Six impenetrable particles of unequal masses

Point particles of masses 1, 2, 1, 1, 2 and 1 keep that order in a hard box of length 1. H = −Σ(1/mᵢ)∂ᵢ², and ψ vanishes at every contact, so this is a billiard in a 6-simplex. Bound its ground energy E, in units of π².

Bounds are rounded outwards (lower ones down, upper ones up). Percentages come from the printed bounds.

Equal masses m are free fermions with E = 91/m, and adding mass lowers E, so 91/2 ≤ E ≤ 91.

Let s₀, …, s₆ be the gaps. Their product φ is positive, and its local energy Hφ/φ, whose minimum is a lower bound (Barta), is 2/(s₀s₁) + 1/(s₁s₂) + 2/(s₂s₃) + 2/(s₃s₄) + 1/(s₄s₅) + 2/(s₅s₆). Apply AM–GM with the weights (8, 3, 6, 6, 3, 8)/34. The resulting monomial is least at s = (8, 11, 9, 12, 9, 11, 8)/68, so π²E ≥ 8×34³/(6¹⁸·8³²·9¹⁸·11²²·12¹²)^(1/34), or E ≥ 48.01.

Dropping the kinetic energy of every (k + 1)-th particle turns it into a wall that may stand anywhere. A block between walls costs e/length², and by Hölder the blocks together cost at least (Σ∛e)³. Unequal blocks are triangles and tetrahedra, certified by finite elements. Their e and all cube roots are rounded down.

k | frozen particles | blocks' masses and e | cost
1 | 1, 3, 5 | (2) 1/2; (1) 1; (1) 1 | (0.793 + 1 + 1)³ ≥ 21.78
1 | 2, 4, 6 | (1) 1; (1) 1; (2) 1/2 | (1 + 1 + 0.793)³ ≥ 21.78
2 | 1, 4 | (2, 1) 3.643; (2, 1) 3.643 | (1.538 + 1.538)³ ≥ 29.10
2 | 2, 5 | (1) 1; (1, 1) 5; (1) 1 | (1 + 1.709 + 1)³ ≥ 51.02
2 | 3, 6 | (1, 2) 3.643; (1, 2) 3.643 | (1.538 + 1.538)³ ≥ 29.10
3 | 1, 5 | (2, 1, 1) 11.25; (1) 1 | (2.240 + 1)³ ≥ 34.01
3 | 2, 6 | (1) 1; (1, 1, 2) 11.25 | (1 + 2.240)³ ≥ 34.01
3 | 3 | (1, 2) 3.643; (1, 2, 1) 11.72 | (1.538 + 2.271)³ ≥ 55.26
3 | 4 | (1, 2, 1) 11.72; (2, 1) 3.643 | (2.271 + 1.538)³ ≥ 55.26

Each particle moves in k of its k + 1 rows, so E ≥ 21.78 + 21.78 ≥ 43.56, E ≥ (29.10 + 51.02 + 29.10)/2 ≥ 54.61 and E ≥ (34.01 + 34.01 + 55.26 + 55.26)/3 ≥ 59.51. From above, try Πsᵃ, with a power a for each gap.

gap | adjacent Σ1/m | a | Σ(1/m)/(2a − 1) | mean s
s₀ | 1 | 5/4 | 2/3 | 3.5/27 = 0.130
s₁ | 1 + 1/2 = 3/2 | 3/2 | 3/4 | 4/27 = 0.148
s₂ | 1/2 + 1 = 3/2 | 3/2 | 3/4 | 4/27 = 0.148
s₃ | 1 + 1 = 2 | 3/2 | 1 | 4/27 = 0.148
s₄ | 1 + 1/2 = 3/2 | 3/2 | 3/4 | 4/27 = 0.148
s₅ | 1/2 + 1 = 3/2 | 3/2 | 3/4 | 4/27 = 0.148
s₆ | 1 | 5/4 | 2/3 | 3.5/27 = 0.130

With Σ(2a + 1) = 27 and the fourth column's sum, Dirichlet's integral gives π²E ≤ 26×25×(16/3)/4. A polynomial factor improves on it:

degree | terms | E ≤ | excess over 59.51 | time
0 | 1 | 87.82 | 48% | 5 ms
1 | 7 | 87.42 | 47% | 5 ms
2 | 28 | 80.61 | 35% | 7 ms
3 | 84 | 79.20 | 33% | 10 ms

So 59.51 ≤ E ≤ 79.20, where the lower bound is that of k = 3. The last trial state has the mean gaps (0.126, 0.145, 0.148, 0.162, 0.148, 0.145, 0.126).